Bounds on the spin states of a tetrahedral d⁴ complex

The cluster has eight orbitals and 10 electrons, with model parameters in eV:
- ion A: orbitals xz, yz, xy, z² and x²−y² at ε = −4.8, with xz, yz and xy raised by 1; U = 4, J = 0.6
- ligand L: orbitals xz, yz and xy at ε = 0; no interaction
Each atom has Σ εᵢnᵢ + U Σ nᵢ↑nᵢ↓, plus Kanamori's (U − 5J/2)nᵢnⱼ − 2J Sᵢ·Sⱼ + J(c†ᵢ↑c†ᵢ↓cⱼ↓cⱼ↑ + h.c.) for each pair of its orbitals. The hopping −t Σσ (c†ᵢσ cⱼσ + h.c.) has t = 0.6 for A(xz)–L(xz), A(yz)–L(yz) and A(xy)–L(xy). Ligand orbitals are named after the d orbitals whose symmetry they share.

E(S) is this finite model's lowest energy with total spin S, measured from −4 eV, the rounded minimum without hopping. Which spin is lowest, and how much of the Hilbert space does a proof need?

Bounds are rounded outwards (lower ones down, upper ones up, after a tiny safety margin that can shift even round values). Differences and percentages come from the printed numbers, and those marked ≤ are rounded up.

Write n(s) for an atom with n electrons and spin s. The atomic multiplets used below are
- A: 4(2) at −4; 4(1) at −2.252 and −0.6; 4(0) at −1.760 and 0.4; 5(5/2) at 1; 5(3/2) at 3.434, 4 and 5.2; 5(1/2) at 4.565, 5.234 and 6.638; 6(1) at 13.148; 6(0) at 14.348
- L: 0 for any filling

Sort the states of spin S into classes by the multiplet on each atom. If a state's parts have lengths xₖ, then ⟨H⟩ ≥ Σ fₖxₖ² − 2Σ τₖₗxₖxₗ, where fₖ is class k's atomic energy and τₖₗ, for l < k, is the norm of the hopping between two classes. So this comparison matrix's lowest eigenvalue bounds E(S) from below. H also conserves the parity of the electron count in each of {A(xz), L(xz)}, {A(yz), L(yz)}, {A(xy), L(xy)}, A(z²) and A(x²−y²), so each parity sector can have its own matrix, and E(S) is at least the least of their bounds. Numerically a lowest state lies in (even, even, even, even, even) for S = 0, (odd, even, even, odd, even) for S = 1 and (even, odd, odd, odd, odd) for S = 2. There the matrix has 34 classes for S = 0, 29 classes for S = 1 and 12 classes for S = 2, of which the table lists the main ones.

class | A L | f | τ to earlier rows, S = 0 | τ to earlier rows, S = 1 | τ to earlier rows, S = 2 | x² at the bound, S = 2 | true weight
1 | 4(2) 6(0) | 0 | no such state | no such state | – | 0.970 | 0.970
2 | 4(1) 6(0) | 1.748 | no such state | – | no such state | – | –
3 | 4(0) 6(0) | 2.24 | – | no such state | no such state | – | –
4 | 4(1) 6(0) | 3.4 | no such state | – | no such state | – | –
5 | 4(0) 6(0) | 4.4 | – | no such state | no such state | – | –
6 | 5(5/2) 5(1/2) | 5 | no such state | no such state | 0.657 to 1 | 0.016 | 0.016
7 | 5(3/2) 5(1/2) | 7.434 | no such state | 0.958 to 2, 0.185 to 4 | no such state | – | –
8 | 5(3/2) 5(1/2) | 8 | no such state | no such state | 0.805 to 1 | 0.010 | 0.010
9 | 5(1/2) 5(1/2) | 8.565 | 1.43 to 3, 0.217 to 5 | no such state | no such state | – | –
10 | 5(3/2) 5(1/2) | 9.2 | no such state | no such state | 0.600 to 1 | 0.004 | 0.004
11 | 5(1/2) 5(1/2) | 9.234 | no such state | 0.829 to 2, 0.207 to 4 | no such state | – | –
12 | 5(1/2) 5(1/2) | 10.638 | no such state | 0.360 to 2 | no such state | – | –
13 | 6(1) 4(1) | 17.148 | 1.42 to 9 | no such state | no such state | – | –
14 | 6(0) 4(0) | 18.348 | 1.06 to 9 | no such state | no such state | – | –
the rest | … | … | … | … | … | 0.0003 | 0.0002

With their entries unrounded, the whole matrices' lowest eigenvalues are at least 1.9191, 1.4774 and −0.2055. Next, keep all states below a cut in f. Alone they give an upper bound. Keeping their coupling to the rest, whose own block is replaced by floors from its comparison matrix, gives a lower bound. For S = 2 the cuts keep 3, 5, 8, 80 and 98 of 420 states. The last row is a verified diagonalization, and the others took 18 s in all.

method | E(0) | E(1) | E(2)
classes by charge alone | ≥ 1.904 | ≥ 1.436 | ≥ −0.281
classes by multiplet | ≥ 1.919 | ≥ 1.475 | ≥ −0.207
classes by multiplet and parity | ≥ 1.919 | ≥ 1.477 | ≥ −0.206
cut at 1 eV | ≥ 1.919 | ≥ 1.477 | [−0.206, 0.001]
cut at 3 eV | [1.919, 2.241] | [1.477, 1.748] | [−0.206, 0.001]
cut at 6 eV | [1.919, 2.241] | [1.477, 1.748] | [−0.206, −0.084]
cut at 10 eV | [1.919, 1.932] | [1.477, 1.504] | [−0.205, −0.200]
cut at 16 eV | [1.920, 1.931] | [1.481, 1.488] | [−0.205, −0.200]
all states | [1.9205, 1.9206] | [1.4826, 1.4827] | [−0.2040, −0.2039]

For S = 2 the multiplet bound in the sector shown misses the last row's upper end by 0.0016 eV, or 0.78% of |E(2)|, which measures the gain from hopping. Making the true state's couplings between classes all negative changes nothing, so the slack comes from its parts not attaining the norms and floors. The ground state is a quintet, as the same diagonalization puts the spins not shown at or above 4.93 eV, and the triplet is 1686.5 to 1686.7 meV higher. Given its upper bound, the rows down to classes by charge alone already exclude the other spins shown.

With every hopping scaled, the bound by multiplet and parity and a Lanczos vector give these brackets.

factor | E(0) | E(1) | E(2) | width/|E(2)|
0.25 | [2.22009, 2.22010] | [1.73079, 1.73082] | [−0.01291, −0.01289] | ≤0.16%
0.5 | [2.15945, 2.15954] | [1.68034, 1.68068] | [−0.05157, −0.05146] | 0.21%
1.5 | [1.5256, 1.5327] | [1.135, 1.161] | [−0.4596, −0.4520] | 1.7%
2 | [0.986, 1.010] | [0.651, 0.726] | [−0.811, −0.788] | 2.9%